An acceptor in a spherical valence band in an exchange field

The Luttinger parameters are γ₁ = 1 and γ₂ = γ₃ = 0.4. With spin-3/2 matrices J, in effective atomic units, H = p² − 0.4(p·J)² − 0.2J_z − 1/r. Enclose E, the lowest level with F_z = L_z + J_z = 1/2 and odd parity, in the 3D continuum.

Bounds are rounded outwards (lower ones down, upper ones up), and each ε up to which W ≥ 0 is proved is rounded down. Gaps and percentages come from the printed numbers.

The bands' inverse masses are 0.2 and 1.8. At p = 0 the states J_z = 3/2, 1/2, −1/2, −3/2 have energies −0.3, −0.1, 0.1 and 0.3, so the lowest edge is E₀ = −0.3. The kinetic energy is ½p·Gp for a 12×12 matrix G, whose symmetric choice has eigenvalues −0.6 (×4), 1.4 (×6) and 3 (×2). The momenta commute, so 0.8iε_abc J_c can be added to G_ab for free, which makes them 0.2 (×10) and 5 (×2).

The kinetic energy is at least 0.1p², and the sector's lowest Coulomb level has n = 2, so E ≥ −1/(2·0.2·2²) − 0.3 ≥ −0.9250. From above, the trial function r e^(−λr) with nℓ, m, spin = 2p, −1, 3/2 has ⟨H⟩ = 0.58λ² − 0.5λ − 0.3, and λ = 0.43 gives E ≤ −0.4077.

To prove E ≥ ε, show that H − ε has no negative eigenvalue. For a share t of the kinetic energy, write H − ε = [t(p² + λ²)/2 − 1/r] + W. The bracket is diagonal in the Sturmians, which are Coulomb functions with the common exponent λ and ⟨1/r⟩ = 1. Its entries are tλn − 1, with n = radial nodes + ℓ + 1, so only the first few are negative. W is a sum of squares ‖Xψ‖². Projecting each Xψ on a few Sturmians can only lower it, and leaves a finite matrix (Bazley–Fox).

Now every square is projected on n ≤ N + 1 and ℓ ≤ max ℓ + 1. The upper bound is Rayleigh–Ritz's on n ≤ N, with its own λ, and both are checked in interval arithmetic.
N | max ℓ | functions | λ | t | lower | upper | gap/binding | seconds, given λ
2 | 1 | 3 | 2 | 0.198 | −0.715 | −0.45 | 0.68 | 0.1
3 | 2 | 6 | 2 | 0.198 | −0.698 | −0.48 | 0.56 | 0.1
4 | 3 | 13 | 2 | 0.196 | −0.6926 | −0.678 | 0.037 | 0.2
6 | 5 | 31 | 2 | 0.195 | −0.69089 | −0.6888 | 0.0054 | 0.2
8 | 6 | 53 | 2 | 0.195 | −0.69059 | −0.69011 | 0.0012 | 0.2
11 | 7 | 102 | 2 | 0.195 | −0.690478 | −0.690377 | 2.6e-4 | 0.2
15 | 8 | 162 | 2 | 0.195 | −0.690449 | −0.6904309 | 4.6e-5 | 0.3
21 | 9 | 300 | 2 | 0.195 | −0.6904404 | −0.6904373 | 7.9e-6 | 0.7
29 | 11 | 524 | 2 | 0.195 | −0.69043859 | −0.69043800 | 1.5e-6 | 2
The binding energy obeys 0.39043800 ≤ E₀ − E ≤ 0.39043859, and relative gaps use its lower end. The earlier lower bound falls short of the best upper one by 60% (heaviest mass).

At N = 15 and ε = −0.690449, W = ½p·(G − 0.195)p + diag(0.000449, 0.200449, 0.400449, 0.600449).

Keeping only the lowest angular momenta, at N = 15 and the same λ, with t searched afresh:
max ℓ | its weight in ψ at N = 29 (uncertified) | lower | upper
1 | 0.8777 | −0.706 | −0.48
3 | 0.1216 | −0.69061 | −0.6893
5 | 6.9e-4 | −0.690449 | −0.6904292

At N = 15 and λ = 2, a small t leaves more Sturmians with tλn < 1, and a large t makes W ≥ 0 fail sooner:
t | 1/(tλ) | W ≥ 0 is proved up to ε = | lower
0.02 | 25.0 | −0.3400 | none found
0.05 | 10.0 | −0.4000 | −0.69061
0.1 | 5.00 | −0.5000 | −0.690524
0.19 | 2.63 | −0.6800 | −0.690452
0.195 | 2.56 | −0.6900 | −0.690449

The best Ritz function's moments (uncertified), with the first trial's in brackets, are ⟨1/r⟩ ≈ 1.05 (0.215), ⟨r⟩ ≈ 1.26 (5.81), ⟨p²⟩ ≈ 5.06 (0.185), ⟨J_z⟩ ≈ 0.822 (1.50) and ⟨J_z²⟩ ≈ 1.38 (2.25).

Other levels, bounded the same way:
sector | level | lower | upper | level − E ≥ | ≤
F_z = 3/2, even | 1 | −1.52536 | −1.52522 | −0.83493 | −0.83478
F_z = 1/2, even | 1 | −1.37508 | −1.37484 | −0.68465 | −0.68440
F_z = 3/2, odd | 1 | −0.79142 | −0.79139 | −0.10099 | −0.10095

The sector's lowest level of H + gJ_z is concave in g, and its slope is the mean ⟨J_z⟩. So the chords between lower bounds at ±g and E ≤ −0.69043800 enclose that mean.
g | lower at g | lower at −g | mean ≥ | ≤
0.06 | −0.64455494 | −0.74271738 | 0.76 | 0.88
0.006 | −0.68554068 | −0.69540022 | 0.816 | 0.828
0.0006 | −0.68994592 | −0.69093204 | 0.8201 | 0.8234